Temple's bound with a proved gap for a 12-site piece of the triangular lattice in the Hubbard model

The sites, with one orbital each, lie on a triangular grid:

       1
 2   3   4   5   6   7
   8       9      10
            11  12

The 16 nearest-neighbour bonds are 2–3–4–5–6–7, 11–12, 1–3, 1–4, 2–8, 3–8, 4–9, 5–9, 6–10, 7–10, 9–11 and 10–12. The Hamiltonian is H = −t Σ hᵢⱼ + U Σ nᵢ↑nᵢ↓, where hᵢⱼ = Σσ (c†ᵢσ cⱼσ + h.c.) hops along a bond. Here t = 1 and U = 4, so energies are in units of t.

With five electrons and total spin 1/2, this finite lattice model has 8,580 multiplets, with energies E₀ ≤ E₁ ≤ …. We bound E₀ from both sides, using only products of the Hamiltonian with vectors.

Bounds are rounded outwards: lower ones (including Temple's ρ) down, and upper ones (the mean energies) up. Differences and percentages come from the printed numbers.

Temple's inequality says that a state with mean energy m and variance σ² gives E₀ ≥ m − σ²/(ρ − m), provided that m < ρ ≤ E₁. It follows from ⟨(H − E₀)(H − ρ)⟩ ≥ 0. A Ritz value for E₁ is an upper bound, so it can't serve as ρ. But the repulsion is positive, so no level Eⱼ falls as U grows, and at U = 0 all are known. The one-electron levels are −2.9293, −2.3481, −1.7385, −1.1966, −0.6117, 0.4058, 0.7901, 1, 1.3279, 1.4519, 1.8485 and 2. Listing their occupations from the lowest up, the free doublets begin:

level | occupations | energy
E₀ | 221 | −12.2933
E₁ | 2201 | −11.7514
E₂ | 212 | −11.6837
E₃ | 22001 | −11.1665
E₄–E₅ | 2111 | −11.1418
E₆ | 122 | −11.1025
E₇ | 2102 | −10.5999
E₈–E₉ | 1211 | −10.5606
E₁₀–E₁₁ | 21101 | −10.5569
E₁₂ | 2021 | −10.5322
E₁₃ | 220001 | −10.1490

The free E₁ gives ρ = −11.752, but at U = 4 the best trial state has m = −10.8319189, which is above it. So start from E₁₃ ≥ −10.150 and raise U in steps, with the start and the steps planned from the numerical low spectrum up to the final U. Eⱼ ≥ x means that at most j levels lie below x, so finding i of them in a window under x leaves at most j − i below the window, there and at all larger U. Residuals verify each value to 10⁻⁴ (0.2 s in all, without the planning).

U | known | eigenvalues found below that | conclusion
0.7 | E₁₃ ≥ −10.150 | −10.1540, −10.1745, −10.1887, −10.2220, −10.2520, −10.2727 | E₇ ≥ −10.273
1.75 | E₇ ≥ −10.273 | −10.2856, −10.3758, −10.4284, −10.4891 | E₃ ≥ −10.490
2.8 | E₃ ≥ −10.490 | −10.5171 | E₂ ≥ −10.518
3.9 | E₂ ≥ −10.518 | −10.5272 | E₁ ≥ −10.528

So ρ = −10.528 is valid at U = 4, whereas such a chain from E₇ or E₈ is estimated to end near −10.79 or −10.76. The trial states are Lanczos vectors grown from the free ground doublet, which has Σ⟨nᵢ↑nᵢ↓⟩ = 0.0185 + 2×0.0285 + 0.1132 + 0.0839 + 0.0416 + 0.0701 + 0.0438 + 0.0423 + 0.0857 + 0.0045 + 0.0070 = 0.5676, and so m ≈ −12.2933 + 4×0.5676. The tridiagonal matrix begins with −10.02, −1.55, 2.58, −0.92, −0.28 on its diagonal and 2.52, 3.18, 6.79, 4.02 beside it. Lehmann's bound is Temple's for the vector of the same Krylov space that makes it highest. Widths are shares of the 0.810 that m gains in all.

Lanczos steps | m ≥ E₀ | σ² | ρ − m | Temple | width | Lehmann | width
0 | −10.022 | 6.35 | −0.506 | no bound | – | no bound | –
1 | −10.715 | 0.711 | 0.187 | −14.6 | 480% | −14.3 | 443%
2 | −10.773 | 0.212 | 0.245 | −11.64 | 107% | −11.44 | 82%
3 | −10.807 | 0.0880 | 0.279 | −11.13 | 40% | −11.02 | 26%
4 | −10.818 | 0.0446 | 0.290 | −10.98 | 20% | −10.903 | 10%
6 | −10.8276 | 0.0149 | 0.2996 | −10.878 | 6.2% | −10.850 | 2.8%
8 | −10.8303 | 0.00472 | 0.3023 | −10.846 | 1.9% | −10.8365 | 0.77%
10 | −10.83124 | 0.00154 | 0.30324 | −10.8364 | 0.64% | −10.8332 | 0.24%
12 | −10.83157 | 0.000681 | 0.30357 | −10.8339 | 0.29% | −10.83226 | 0.085%
15 | −10.831789 | 0.000293 | 0.303789 | −10.83276 | 0.12% | −10.83197 | 0.022%
20 | −10.831910 | 0.000031 | 0.303910 | −10.83202 | 0.014% | −10.831927 | 0.0021%
25 | −10.8319189 | 0.0000017 | 0.3039189 | −10.831925 | 0.00075% | −10.831921 | 0.00026%

Taking E₀ ≈ −10.8319189, after three steps the upper bound is off by 0.025 and Temple's by 0.30. The inequality allows the admixed states to sit at ρ, 0.304 above E₀, while their typical excitation energy σ²/(m − E₀) is 0.0880/0.025 ≈ 3.5. The numerical E₁ ≈ −10.509 in place of ρ would narrow Temple's last bracket by a factor of 1.06. Temple's last bound is −10.831925, and Lehmann's best gives −10.831921 ≤ E₀ ≤ −10.8319189. This doublet is nondegenerate, with the next at least 0.3039189 higher.